Quantum Max Cut on a graph with 8 vertices and 10 edges

On 8 qubits, hᵢⱼ = (1 − SWAPᵢⱼ)/2 projects on a singlet. Bound the top eigenvalue λ of Σ hᵢⱼ over the 10 edges 1–2, 1–7, 2–3, 3–4, 3–5, 4–5, 5–6, 5–8, 6–7, 7–8.

Bounds are rounded outwards (lower ones down, upper ones up). Percentages come from the printed bounds, and the share of λ that the matching achieves is rounded down.

Any state's score bounds λ from below. A maximum cut, {1,3,4,6,8} | {2,5,7}, misses 3–4, and scores 9/2 as a product state. Singlets on the matching 1–2, 3–4, 5–8, 6–7 leave 1/4 on the other edges, and score 4 + 6/4 = 5.5.

From above, a star of d edges has Σh ≤ (d+1)/2, so the positive parts of 2⟨h⟩ − 1 form a fractional matching. Its dual, yᵢ + yⱼ ≥ 1 with y = 1 on {2,3,5,7} (0 elsewhere), gives λ ≤ (10 + 4)/2 = 7.

Squares of Hermitian operators are nonnegative, and expand by h² = h and {hᵢⱼ, hᵢₖ} = (hᵢⱼ + hᵢₖ − hⱼₖ)/2.
  (3 − 2(h₁₂ + h₂₃))² = 9 − 6(h₁₂ + h₂₃) − 2h₁₃, weight 1
  (3 − 2(h₅₆ + h₅₈))² = 9 − 6(h₅₆ + h₅₈) − 2h₆₈, weight 1
  (2 − (h₁₇ + h₆₇ + h₇₈))² = 4 − 2(h₁₇ + h₆₇ + h₇₈) − 0.5(h₁₆ + h₁₈ + h₆₈), weight 3
  (3 − 2(h₃₄ + h₃₅ + h₄₅))² = 9 − 6(h₃₄ + h₃₅ + h₄₅), weight 1
The weighted sum is ≥ 0, with constant 9 + 9 + 3×4 + 9 = 39. Dropping non-edges, each coefficient of −h should reach 6:
  1–2: 6
  1–7: 3×2 = 6
  2–3: 6
  3–4: 6
  3–5: 6
  4–5: 6
  5–6, 5–8: 6
  6–7, 7–8: 3×2 = 6
So λ ≤ 39/6 = 6.5.

Diagonalization certifies 6.22262 ≤ λ ≤ 6.22263. Measured from the lower end, the stars are 12% off and these squares 4.5%. At level k of a hierarchy, a semidefinite program finds the best sum of squares of degree-k polynomials in Paulis or swaps:
  Pauli level 1 (22 moments): λ ≤ 8.7969, 41% off
  swap level 1 (157 moments): λ ≤ 6.2647, 0.68% off
  Pauli level 2 (157 moments, 0.1 s): λ ≤ 6.2251, 0.040% off
  swap level 1 plus products of two edges (297 moments, 0.2 s): λ ≤ 6.22263, <0.001% off

Uncertified ⟨h⟩ at swap level 1 (in brackets, the top eigenstate), for one edge of each symmetry class: 0.85 (0.88) on 1–2, 0.52 (0.47) on 1–7, 0.57 (0.51) on 2–3, 0.85 (0.92) on 3–4, 0.33 (0.32) on 3–5, 0.29 (0.19) on 4–5, 0.73 (0.75) on 5–6, 0.70 (0.72) on 6–7.

Total spin 4 scores 0. For each lower total spin S, the top eigenvalue, and its bound from swap level 1 with ⟨hS²⟩ = S(S+1)⟨h⟩ imposed:
  S = 3, irrep [7,1], dimension 8 − 1 = 7: x/2 ≈ 2.707, where x² − 8x + 14 = 0; bound 2.708
  S = 2, irrep [6,2], dimension 28 − 8 = 20: 4.715; bound 4.797
  S = 1, irrep [5,3], dimension 56 − 28 = 28: 5.947; bound 6.042
  S = 0, irrep [4,4], dimension 70 − 56 = 14: 6.223; bound 6.233
Only S = 0 has a bound reaching λ.

By the printed squares alone, the matching achieves 5.5/6.5 ≥ 84.6% of λ.